3 particles with the Coulomb repulsion 1/r in a periodic 2D cell

3 identical classical particles lie in a periodic cell of area 3, which is a 1 : √2 rectangle. They and their images interact by v(r) = 1/r, in a uniform neutralizing background. Enclose e₀, the least value of the energy per particle e.

Bounds, including those on the frustration, are rounded outwards (lower ones down, upper ones up). Gaps come from the printed bounds.

The edges are 1.456, 2.06, and the wave exp(2πik·x) with indices (n₁ n₂) has k² = q/4.243, where q = 2n₁² + n₂². Take Ewald's split v = s + w with s = erfc(√π r)/r, and let a hat denote the Fourier transform. Then e = b + ½ Σ s(r) + ½ Σ m ŵ(k). The first sum is over a particle's partners and images, averaged over particles, and the second over k ≠ 0, with m = |Σ exp(2πik·x)|²/9. The constant is b = [−ŝ(0) − w(0)]/2 = −2. Both sums are nonnegative, and a particle's own images give 0.000180, so e₀ ≥ −1.9999.

A Bravais lattice fits if its reciprocal basis has integer indices with determinant ±3. The best found are:
basis | q | first three r (partners) | ½ Σ s | ½ Σ m ŵ | e, at most
(1 1) (1 −2) | 3, 6 | 0.841 (2), 1.189 (2), 1.456 (4) | 0.0445 | 0.0445 | −1.9110
(1 0) (0 3) | 2, 9 | 0.687 (2), 1.373 (2), 1.456 (2) | 0.125 | 0.125 | −1.750
(0 1) (3 0) | 1, 18 | 0.485 (2), 0.971 (2), 1.456 (2) | 0.4762 | 0.4762 | −1.047
None of 303 numerical descents beats the first.

Following Delsarte and Yudin, move a function g(x) = Σ g_k cos(2πk·x)/3 from the first sum to the second. Both stay nonnegative if g lies below s summed over images and g_k ≥ −ŵ(k), and the bound rises by [g₀ − g(0)]/2. Linear programs find g, and Taylor bounds on boxes prove the inequality. Gaps are relative to the 0.0890 between b and the upper bound. Unused waves have g_k = 0, so their ½ Σ m ŵ is dropped, which is listed for the best trial on the same scale. The relaxed (dual) optimum can give an unused wave an impossible m ≤ −0.002, and the first with k² < 5.5 is named.
q up to | waves | lower bound | gap | dropped | violated | seconds
1 | 2 | −1.9756 | 73% | 50% | m(1 0) = −0.33 | 0.1
2 | 4 | −1.9701 | 66% | 50% | m(1 3) = −0.25 | 0.04
4 | 10 | −1.9405 | 33% | 3.1% | m(1 3) = −0.26 | 0.08
9 | 22 | −1.9357 | 28% | under 0.1% | m(1 3) = −0.26 | 0.05
12 | 30 | −1.9333 | 25% | under 0.1% | m(3 0) = −0.16 | 0.2
19 | 46 | no gain | – | under 0.1% | – | 0.05
So −1.9333 ≤ e₀ ≤ −1.9110.

Some waves of the best certificate, with m averaged over those related by symmetry (uncertified; 0 means zero within the solvers' tolerance):
indices | number | q | k | ŵ | ŵ + g_k | m, relaxed | m, trial
(0 1) | 2 | 1 | 0.485 | 0.461 | 0.445 | 0 | 0
(1 0) | 2 | 2 | 0.687 | 0.124 | 0.0671 | 0 | 0
(1 1) | 4 | 3 | 0.841 | 0.0417 | 0 | 0.33 | 0.50
(0 2) | 2 | 4 | 0.971 | 0.0154 | 0 | 0.20 | 0
(1 2) | 4 | 6 | 1.189 | 0.00242 | 0 | 0.80 | 0.50
(2 0) | 2 | 8 | 1.373 | 0.000420 | 0 | 0.80 | 0
(0 3) | 2 | 9 | 1.456 | 0.000179 | 0 | 0.33 | 1
(2 1) | 4 | 9 | 1.456 | 0.000179 | 0 | 0.20 | 0.50
(1 3) | 4 | 11 | 1.610 | 3.37×10⁻⁵ | 0.0055 | 0 | 0
Over all waves, and from unrounded values, the trial's ½ Σ (ŵ + g_k) m is 1% of the gap, and its pairs' s − g is the rest.

The infinite triangular crystal has e = −1.9605. This cell provably frustrates it, by between 0.027 and 0.050 per particle.